The mean radius and inner probability of an electron screened by a frozen 1s cloud, for l = 1

One particle moves in the 3D continuum with H = −½∇² + V, where V = −9/r + (−1/r − 10) exp(−20r). Its lowest state with angular momentum l = 1 is ψ, with energy E₀. Enclose the mean radius ⟨r⟩ and the inner probability P that r < 1/3, using trial functions that are r exp(−κr) times a polynomial of n terms. Bounds are rounded outwards. Widths are taken from the printed bounds; other table entries, intermediate steps and diagnostics use unrounded values.

The bound τ is rounded up, except where it multiplies another number. The table's energies E are rounded up too.

The cloud's potential is positive, so V ≥ −10/r, and the second l = 1 level is at least that Coulomb problem's, β = −50/9.

Take the radial trial function φ = g = r exp(−9r/2). Averages over the density g²r² are [rᵏ exp(−μr)] = (19683/8)(k + 4)!/(9 + μ)^(k + 5). Hφ = hg, with h = −81/8 + (−1/r − 10) exp(−20r). So E = [h] ≈ −81/8 − 0.02087183 − 0.02878873 ≈ −10.175, and [h²] ≈ 6561/64 + 0.4226546 + 0.5829719 + 0.04182568 + 0.05121512 + 0.02090413 ≈ 103.635, which before rounding leaves the variance σ² ≈ 0.11148. By Temple and Eckart, φ's angle to ψ has tan θ ≤ τ = σ/(β − E) = 0.33388/4.6191 ≈ 0.0723.

A small angle alone does not bound an unbounded A. But expanding ⟨ψ|A|φ⟩ about either state shows that their means differ by at most τ(Δ + Δ_ψ), where Δ and Δ_ψ are the standard deviations of A in φ and ψ. For A = r, φ has ⟨A⟩ = 5/9 ≈ 0.5556 and ⟨A²⟩ = 10/27, so Δ = 0.2485. The gap limits ψ's spread: Aψ's excited part has the energy ½⟨A′²⟩, so Δ_ψ² ≤ ⟨A′²⟩/(2(β − E)) ≤ 0.3291². So ⟨A⟩ ≤ 0.5556 + 0.07228×(0.2485 + 0.3291) ≈ 0.598. From below, A ≥ 0 is enough (Weinhold): ⟨A⟩ ≥ ⟨ψ|A|φ⟩²/0.5556 ≥ (0.5556 − 0.07228×0.2485)²/(0.5556(1 + τ²)) ≈ 0.5175.

In φ, P = 1 − (131/8) exp(−3) ≈ 0.1847 = sin²(0.4443). A projector's angle changes by at most θ ≤ 0.07216, so P lies in [0.132, 0.244].

Each row takes the round κ with the least τ, in a range set by a numerical estimate of ⟨r⟩, with round coefficients up to n = 2 and Ritz vectors beyond, all evaluated in exact rationals. The times leave out the search:
n | κ | ms | E | σ | τ | ⟨r⟩ in φ | in ψ | P in φ | in ψ
1 | 9/2 | 0.7 | −10.1746 | 0.334 | 0.0723 | 0.5556 | [0.517, 0.598] | 0.1847 | [0.132, 0.244]
2 | 9/2 | 1 | −10.1732 | 0.258 | 0.0559 | 0.5426 | [0.514, 0.575] | 0.1967 | [0.154, 0.243]
3 | 11/2 | 2 | −10.1756 | 0.0986 | 0.0214 | 0.5509 | [0.540, 0.564] | 0.1895 | [0.173, 0.207]
4 | no smaller τ found | – | – | – | – | – | – | – | –
6 | 6 | 5 | −10.1759 | 0.0389 | 0.00842 | 0.5517 | [0.5475, 0.5566] | 0.1895 | [0.182, 0.197]
8 | 13/2 | 8 | −10.1759 | 0.00432 | 0.000936 | 0.5517 | [0.5512, 0.5523] | 0.1895 | [0.1887, 0.1902]
12 | 8 | 15 | −10.1759 | 0.000744 | 0.000162 | 0.55173 | [0.55165, 0.55183] | 0.18947 | [0.18934, 0.18960]

The last intervals are 0.033% and 0.14% of their middles wide. Finite differences (uncertified) give ⟨r⟩ = 0.5517 and P = 0.1895, and the rest of the spectrum from −4.52, so β keeps 82% of the gap. The worked φ's true tan θ is 0.0082, against 0.073. For ⟨r⟩, the true Δ_ψ is 0.248, against the last row's bound of 0.329.